A donor in an anisotropic sheet and a parabolic channel

The masses along x and y are 1 and 2. In effective atomic units H = ½p_x² + 0.25p_y² + 0.25y² − 1/r. Enclose E, the lowest level with odd parity under x → −x and even parity under y → −y, in the 2D continuum.

Bounds are rounded outwards (lower ones down, upper ones up). Gaps and percentages come from the printed numbers.

Without the attraction the spectrum starts at E₀ = 0.25, the zero-point energy of the well.

Lowering every inverse mass to 0.5 and dropping the harmonic term leaves a Coulomb level with n = 3/2, so E ≥ −1/(2·0.5·1.5²) ≥ −0.4445. The kinetic energy contains 0.25(p_x² + p_y²) and 0.25p_x². Each can take part of the charge, as a Coulomb problem in 2 and 1 dimensions with n ≥ 3/2 and 1. Shares in the ratio 1.125 : 0.5 give E ≥ −1/3.25 ≥ −0.3077. From above, the trial function r e^(−λr) with n, abs(m) = 3/2, 1 has ⟨H⟩ = 0.4375λ² − (2/3)λ + 0.3125/λ², and λ = 1.2 gives E ≤ 0.0471.

To prove E ≥ ε, show that H − ε has no negative eigenvalue. For a share t of the kinetic energy, write H − ε = [t(p² + λ²)/2 − 1/r] + W. The bracket is diagonal in the Sturmians, which are Coulomb functions with the common exponent λ and ⟨1/r⟩ = 1. Its entries are tλn − 1, with n = radial nodes + |m| + ½, so only the first few are negative. W is a sum of squares ‖Xψ‖². Projecting each Xψ on a few Sturmians can only lower it, and leaves a finite matrix (Bazley–Fox).

Take t = 0.5, λ = 0.9 and ε = −0.2026, so that W = 0.25p_x² + 0.25y² + 0.0001. Drop the last term, which is positive. Let c₁ to c₈ be ψ's coefficients on (n, abs(m)) = (3/2, 1), (5/2, 1), (7/2, 1), (7/2, 3), (9/2, 1), (9/2, 3), (11/2, 1), (11/2, 3). The bracket is nonnegative on all others, and on these it gives
  −0.325c₁² + 0.125c₂² + 0.575c₃² + 0.575c₄² + 1.025c₅² + 1.025c₆² + 1.475c₇² + 1.475c₈².
Projected on n ≤ 7/2, the term in p_x² adds
  0.2475(c₁ + (10√3/33)c₂ − (7√6/132)c₃ − (7√10/44)c₄ − (√10/44)c₅ − (√70/44)c₆)²
  + 0.3068(c₂ + (3√2/8)c₃ + (√30/120)c₄ − (√30/40)c₅ − (√210/40)c₆)²
  + 0.3164(c₃ + (√15/45)c₄ + (√15/5)c₅ + (√105/45)c₆)²
  + 0.1313(c₄ + (√7/7)c₆)²
  + 0.1125(c₅)²
  + 0.1125(c₆)².
The term in y² adds
  0.6430(c₁ − √3 c₂ + (√6/2)c₃ − (7√10/10)c₄ − (√10/10)c₅ + (√70/10)c₆)²
  + 1.286(c₂ − (3√2/2)c₃ + (7√30/30)c₄ + (3√30/10)c₅ − (√210/6)c₆ − (√5/5)c₇ + (√210/15)c₈)².
The sum has the diagonal 0.566, 3.71, 7.73, 6.02, 4.87, 9.17, 1.73, 2.68. Eliminating c₈ down to c₁ gives the pivots 2.68, 1.62, 5.45, 1.84, 3.15, 1.48, 0.857, 0.0031. With no negative pivots, E ≥ −0.2026.

Now every square is projected on n ≤ N + 1 and abs(m) ≤ max abs(m) + 1. The upper bound is Rayleigh–Ritz's on n ≤ N, with its own λ, and both are checked in interval arithmetic.
N | max abs(m) | functions | λ | t | lower | upper | gap/binding | seconds, given λ
3/2 | 1 | 1 | 1.5 | 0.24 | −0.155 | 0.05 | 0.57 | 0.07
5/2 | 2 | 2 | 1.8 | 0.18 | −0.145 | 0.03 | 0.49 | 0.07
7/2 | 3 | 4 | 1.7 | 0.18 | −0.1179 | −0.079 | 0.11 | 0.08
11/2 | 5 | 9 | 1.7 | 0.18 | −0.1100 | −0.1009 | 0.025 | 0.08
15/2 | 7 | 16 | 2 | 0.14 | −0.10832 | −0.1058 | 0.0070 | 0.08
21/2 | 10 | 30 | 2.5 | 0.098 | −0.10795 | −0.10730 | 0.0018 | 0.09
29/2 | 14 | 56 | 2.5 | 0.098 | −0.1078329 | −0.107777 | 1.6e-4 | 0.09
41/2 | 18 | 108 | 3 | 0.071 | −0.10782489 | −0.1078195 | 1.5e-5 | 0.1
57/2 | 22 | 198 | 4 | 0.042 | −0.107824197 | −0.10782360 | 1.7e-6 | 0.2
81/2 | 28 | 378 | 5 | 0.027 | −0.107824127 | −0.107824099 | 7.8e-8 | 0.8
The binding energy obeys 0.357824099 ≤ E₀ − E ≤ 0.357824127, and relative gaps use its lower end. The earlier lower bounds fall short of the best upper one by 94% (heaviest mass), 56% (split charge) and 26% (the worked projection).

At N = 41/2 and ε = −0.10782489, W = 0.4645p_x² + 0.2145|p_y − iy|² + 0.0355y² + 0.00282489. Without the term in p_x², the bound is −1.7; without |p_y − iy|², the bound is −0.135; without y², the bound is −0.124.

Keeping only the lowest angular momenta, at N = 41/2 and the same λ, with t searched afresh:
max abs(m) | its weight in ψ at N = 81/2 (uncertified) | lower | upper
1 | 0.8617 | −0.129 | 0.03
3 | 0.1153 | −0.1125 | −0.081
5 | 0.0185 | −0.1090 | −0.1012
7 | 0.0035 | −0.10810 | −0.1060
9 | 7.4e-4 | −0.107898 | −0.10731

The best Ritz function's moments (uncertified), with the first trial's in brackets, are ⟨1/r⟩ ≈ 0.631 (0.800), ⟨x²⟩ ≈ 5.17 (2.60), ⟨y²⟩ ≈ 0.416 (0.868), ⟨p_x²⟩ ≈ 0.531 (1.08) and ⟨p_y²⟩ ≈ 0.616 (0.360).

Other levels, bounded the same way:
sector | level | lower | upper | level − E ≥ | ≤
even in x, even in y | 1 | −2.7792 | −2.7777 | −2.6714 | −2.6698

Varying the coefficient of y²:
coefficient of y² | E₀ | binding at least | at most
0.04 | 0.1 | 0.32103 | 0.32106
0.16 | 0.2 | 0.34846 | 0.34847
0.25 | 0.25 | 0.35782 | 0.35783
0.64 | 0.4 | 0.37767 | 0.37768